A two-dimensional donor in a half disc with a harmonic potential: local-energy bounds

In effective atomic units, H = −½∇² − 1/r + 0.005r² acts in the 2D continuum region r < 4, 0 < φ < π, with ψ = 0 at r = 4 and ψ = 0 on the flat part of the boundary. Bound E, the lowest level with the angular factor sin φ, from both sides. Levels are counted within that sector.

Bounds, including intermediate ones, are rounded outwards (lower ones down, upper ones up). Gaps and shortfalls come from the printed numbers.

The term 0.005r² is at least 0. Removing the wall at r = 4 lowers every level, to the Coulomb level n = 1 + 1/2 = 3/2, so E ≥ −1²/(2·1.5²) ≥ −0.2223. A share 0.7 of the kinetic energy holds −1/r above its level n = 3/2, −(2/9)/0.7. The other 0.3 sees the empty cavity, whose lowest level exceeds 0.4588, so E ≥ 0.3·0.4588 − (2/9)/0.7 ≥ −0.1799. The tangent 1/r ≤ (15/32)/r² + 8/15 turns the empty cavity's Bessel order 1 into 1/4. That function's first positive zero exceeds 2.78, so E ≥ 2.78²/32 − 8/15 ≥ −0.2919.

The angular factor is an eigenfunction of the angular Laplacian with eigenvalue −1. Put r = 4x and write the radial function as r f(x). On 0 < x < 1,
  Hf = [−25x f″ − 75f′ − (200 − 64x³)f]/(800x).
The boundary condition is f(1) = 0. If f > 0 inside, E lies between the extremes of the local energy e = Hf/f (Barta). For e to stay finite, f needs f′(0) = −(8/3)f(0) (the cusp) and f″(1) = −3f′(1).

For f = a₀ + a₁x + a₂x² + a₃x³ that means 8a₀ + 3a₁ = 0, a₀ + a₁ + a₂ + a₃ = 0 and 3a₁ + 8a₂ + 15a₃ = 0, so f = 21 − 56x + 51x² − 16x³ = (1 − x)(21 − 35x + 16x²). Then e = (125 − 400x + 168x² − 280x³ + 128x⁴)/(2100 − 3500x + 1600x²), which is least at x = 1 and greatest at x = 0, so −1.295 ≤ E ≤ 5/84.

Degree 4 allows:
  f = (1 − x)(12 − 20x + 13x² − 3x³) = 12 − 32x + 33x² − 16x³ + 3x⁴,
  f′ = −32 + 66x − 48x² + 12x³,
  f″ = 66 − 96x + 36x²,
  800x·Hf = −200x − 600x² + 2168x³ − 2648x⁴ + 2112x⁵ − 1024x⁶ + 192x⁷,
  e = (−25 − 100x + 171x² − 160x³ + 104x⁴ − 24x⁵)/(1200 − 2000x + 1300x² − 300x³).
Expand both polynomials in x^j(1 − x)^(5 − j):
j | numerator | denominator | ratio
0 | −25 | 1200 | −0.021
1 | −225 | 4000 | −0.056
2 | −479 | 5300 | −0.090
3 | −497 | 3600 | −0.138
4 | −228 | 1300 | −0.175
5 | −34 | 200 | −0.170
The denominators are positive, so f has no other zero and e is a weighted mean of the ratios. Rows 4 and 0, rounded outwards, prove −0.176 ≤ E ≤ −0.020.

Degree 5 does better:
  f = (1 − x)(21 − 35x + 27x² − 11x³ + 2x⁴) = 21 − 56x + 62x² − 38x³ + 13x⁴ − 2x⁵,
  f′ = −56 + 124x − 114x² + 52x³ − 10x⁴,
  f″ = 124 − 228x + 156x² − 40x³,
  800x·Hf = −1200x + 1850x² + 1144x³ − 4434x⁴ + 4368x⁵ − 2432x⁶ + 832x⁷ − 128x⁸,
  e = (−600 + 325x + 897x² − 1320x³ + 864x⁴ − 352x⁵ + 64x⁶)/(8400 − 14000x + 10800x² − 4400x³ + 800x⁴).
Expand both polynomials in x^j(1 − x)^(6 − j):
j | numerator | denominator | ratio
0 | −600 | 8400 | −0.0714
1 | −3275 | 36400 | −0.0900
2 | −6478 | 66800 | −0.0970
3 | −6482 | 66800 | −0.0970
4 | −3464 | 38400 | −0.0902
5 | −971 | 12000 | −0.0809
6 | −122 | 1600 | −0.0763
Rows 3 and 0, rounded outwards, prove −0.0971 ≤ E ≤ −0.0714.

The next level in the sector is Δ ≈ 0.973 higher. Polynomials fitted to flatten e about a numerical solution's energy, checked exactly, give:
degree | lower | upper | gap/Δ | seconds
5 | −0.096 | −0.082 | 0.014 | 0.007
7 | −0.09017 | −0.08987 | 3.1e-4 | 0.009
9 | −0.0900211 | −0.0900184 | 2.8e-6 | 0.02
11 | −0.090019802 | −0.090019769 | 3.4e-8 | 0.02

At E ≈ −0.09002 the eigenfunction's series begins 1 − 2.67x + 3.03x² − 2.13x³ + 1.18x⁴ − 0.639x⁵, and f/21 begins 1 − 2.67x + 2.95x² − 1.81x³ + 0.619x⁴ − 0.0952x⁵. The printed f of degree 5 has ⟨r⟩ ≈ 1.865, against 1.866 for the eigenfunction (both uncertified). Its bounds are 0.026 Δ apart, while its mean energy is only 4.1e-6 Δ above E (from unrounded values). The comparison bounds fall short of the best upper bound by 0.14 Δ (free atom), 0.092 Δ (shared kinetic energy) and 0.21 Δ (inverse-square tangent).

The sector's lowest level of H + gr² is concave in g, with slope ⟨r²⟩. Local-energy bounds put it above −0.086055 at g = 0.001, above −0.094001 at g = −0.001 and below −0.090019 at g = 0. The two chords give 3.964 ≤ ⟨r²⟩ ≤ 3.982.